Casimir inequalities for a spin-(½, 3/2) Heisenberg strip with two sites and two triangles per cell

Each cell n ∈ ℤ has spins aₙ and bₙ of lengths ½ and 3/2 (ħ = 1), and

H = Σₙ [2 (aₙ·bₙ + bₙ·aₙ₊₂ + aₙ·aₙ₊₂) + aₙ·aₙ₊₁].

Bound the ground-state energy per cell, e, in exact rationals by adding angular momenta.

Bounds and percentage ranges are rounded outwards (lower ends down, upper ends up), but a fraction's decimal after ≈ is rounded to the nearest. The gap and percentages come from the printed bounds.

Averaged over n, let x = ⟨aₙ·bₙ + bₙ·aₙ₊₂⟩/2, y = ⟨aₙ·aₙ₊₁⟩ and z = ⟨aₙ·aₙ₊₂⟩, so that e = 4x + y + 2z. A block here is two groups of spins, with one coupling inside each and one between them. The pairs in a group of total length A add up to [A(A + 1) − Σs(s + 1)]/2, and groups of lengths A ≥ B have a scalar product in [−B(A + 1), AB]. A block's lowest level, averaged over its images under the lattice's symmetries, is a linear inequality on the means, and a linear program combines these.

Single bonds give x ≥ −5/4, y ≥ −3/4 and z ≥ −3/4, so e ≥ −5 − 3/4 − 3/2 = −29/4 = −7.25.

Blocks of three spins:
- a₃·(b₁ + b₃) ≥ −½×(3 + 1), so x ≥ −1 (the last optimum had −5/4).
- With a₁ + a₃ of length 0 or 1, 2 b₁·(a₁ + a₃) + 5 a₁·a₃ is at least 0 − 15/4 = −15/4 or −5 + 5/4 = −15/4, so 4x + 5z ≥ −15/4 (was −35/4).
- (a₁ + a₂ + a₃)² ≥ 3/4 (spin ½ or more) puts its three pairs' sum at or above (3/4 − 3×3/4)/2, so 2y + z ≥ −3/4 (was −9/4).
Then e = (14/5)x + (3/10)(4x + 5z) + (1/2)(2y + z) ≥ −14/5 − 9/8 − 3/8 = −43/10 = −4.3. An optimal point is x = −1, y = −2/5, z = 1/20.

Blocks of four spins:
- With a₁ + a₃ of length 0 or 1, (a₁ + a₃)·(b₁ + a₂) + 3 a₁·a₃ is at least 0 − 9/4 = −9/4 or −3 + 3/4 = −9/4, so 2x + 2y + 3z ≥ −9/4 (was −53/20).
Then e = (13/5)x + (1/2)(2x + 2y + 3z) + (1/10)(4x + 5z) ≥ −13/5 − 9/8 − 3/8 = −41/10 = −4.1. An optimal point is x = −1, y = −1/5, z = 1/20. Such blocks of five or six gain nothing in x, y and z alone.

Bring in the uncoupled p = ⟨bₙ·bₙ₊₂⟩ and q = ⟨aₙ·bₙ₊₂ + bₙ·aₙ₊₄⟩/2, which must cancel in the end:
- a₃·(b₁ + a₂ + b₃ + a₄) ≥ −½×(4 + 1), so x + y ≥ −5/4.
- With a₁ + b₁ + b₃ of length ½, 3/2, 5/2 or 7/2, 7 a₃·(a₁ + b₁ + b₃) + a₁·b₁ + a₁·b₃ + b₁·b₃ is at least −21/4 − 15/4 = −9, −35/4 − 9/4 = −11, −49/4 + 1/4 = −12 or −63/4 + 15/4 = −12, so 15x + 7z + p + q ≥ −12.
- With a₁ + b₁ of length 1 or 2, −4 b₃·(a₁ + b₁) + 3 a₁·b₁ is at least −6 − 15/4 = −39/4 or −12 + 9/4 = −39/4, so 3x − 4p − 4q ≥ −39/4.
Then e = (5/9)(x + y) + (2/9)(2x + 2y + 3z) + (4/21)(15x + 7z + p + q) + (1/21)(3x − 4p − 4q) ≥ −25/36 − 1/2 − 16/7 − 13/28 = −71/18 ≈ −3.9444. An optimal point is x = −103/108, y = −8/27, z = 1/12, p = 109/54, q = −8/27.

Bring in the uncoupled r = ⟨bₙ·aₙ₊₁⟩ and t = ⟨aₙ·bₙ₊₁ + bₙ·aₙ₊₃⟩/2, which must cancel in the end:
- With a₁ + b₁ + a₂ + b₃ of length 0, 1, 2, 3 or 4, 8 a₃·(a₁ + b₁ + a₂ + b₃) + a₁·b₁ + a₁·a₂ + a₁·b₃ + b₁·a₂ + b₁·b₃ + a₂·b₃ is at least −9/2, −23/2, −27/2, −29/2 or −29/2, so 17x + 9y + 8z + p + q + r + t ≥ −29/2.
- With a₁ + a₃ of length 0 or 1, −2 b₂·(a₁ + a₃) + 3 a₁·a₃ is at least 0 − 9/4 = −9/4 or −3 + 3/4 = −9/4, so 3z − 2r − 2t ≥ −9/4.
Then e = (7/284)(2x + 2y + 3z) + (15/142)(17x + 9y + 8z + p + q + r + t) + (131/994)(15x + 7z + p + q) + (59/994)(3x − 4p − 4q) + (15/284)(3z − 2r − 2t) ≥ −63/1136 − 435/284 − 786/497 − 2301/3976 − 135/1136 = −549/142 ≈ −3.8662. An optimal point is x = −259/284, y = −14/71, z = −3/284, p = 277/142, q = −14/71, r = 147/284, t = 42/71.

All two-group blocks of up to six among nine consecutive spins (ordered a₁, b₁, a₂, …), with 13 unknowns, give e ≥ −3.8573 from 11 inequalities, a separate certificate that is not printed. The uncoupled p, q, r and t were picked with hindsight, by trying subsets of the means in this program's certificate.

From above, take products of blocks in which two groups at full length are coupled to their least total spin. The projection theorem gives the moments, and a bond between blocks has their product. Periods of 1, 2, 3 and 4 cells were searched.
- Single spins, repeated every two cells: point a₁, b₂ up and b₁, a₂ down. Then x = −3/4, y = −1/4 and z = 1/4, so e ≤ −11/4 = −2.75.
- Pairs, repeated every two cells: couple b₁ with a₁ to total spin 1, pointing up, so that ⟨a₁·b₁⟩ = −5/4, ⟨bᶻ₁⟩ = 5/4 and ⟨aᶻ₁⟩ = −1/4; likewise b₂ with a₂, pointing down. Then x = (−2×5/4 − 2×5/16)/4 = −25/32, y = −1/16 and z = 1/16, so e ≤ −49/16 = −3.0625.
- Up to four spins, repeated every four cells: couple b₁ + b₃ (spin 3) with a₃ to total spin 5/2, pointing down, so that, for example, ⟨b₁·a₃⟩ = −1, ⟨bᶻ₁⟩ = −10/7 and ⟨aᶻ₃⟩ = 5/14; likewise b₂ + b₄ with a₄, pointing up; point a₁ up and a₂ down. Then x = (−4×5/7 − 4×1)/8 = −6/7, y = (−1/4 − 2×5/28 − 25/196)/4 = −9/49 and z = 5/28, so e ≤ −319/98 ≈ −3.2551.

Numerically, weighted clusters of 9 spins certify e ≥ −3.745 (2 s for the best cluster tried), and a matrix-product state of bond dimension 32 certifies e ≤ −3.717 (1 s). The gap between the rational bounds −3.8573 (from all two-group blocks) and −319/98 is 0.602, about 16% of |e| ≈ 3.717. By the numerical bounds, the rational lower bound's own error is 18 to 24% of that gap.

The matrix-product state has x = −0.9729, y = −0.1829, z = 0.1783, p = 2.0155, q = −0.4777, r = 0.5979 and t = 0.5560 (uncertified). Its excess over −549/142 is the sum of each inequality's slack times its multiplier:

inequality | slack | multiplier | product
2x + 2y + 3z ≥ −9/4 | 0.4733 | 7/284 | 0.0117
17x + 9y + 8z + p + q + r + t ≥ −29/2 | 0.4327 | 15/142 | 0.0457
15x + 7z + p + q ≥ −12 | 0.1924 | 131/994 | 0.0254
3x − 4p − 4q ≥ −39/4 | 0.6801 | 59/994 | 0.0404
3z − 2r − 2t ≥ −9/4 | 0.4771 | 15/284 | 0.0252

These products, from the rounded means, add up to 0.1484.

With coupling J on the x and z bonds, e = 2Jx + y + Jz. Keep to coupled pairs. Other blocks then matter too:
- a₂·(a₁ + a₃) ≥ −½×(1 + 1), so y ≥ −1/2.

J | optimal x, y, z | e ≥
0 to 1/4 | −3/4, −1/2, 1/4 | −1/2 − (5/4)J
1/4 to 1/2 | −5/6, −5/12, 1/12 | −5/12 − (19/12)J
1/2 to 3/2 | −1, −1/4, 1/12 | −1/4 − (23/12)J
3/2 to 4 | −1, −1/5, 1/20 | −1/5 − (39/20)J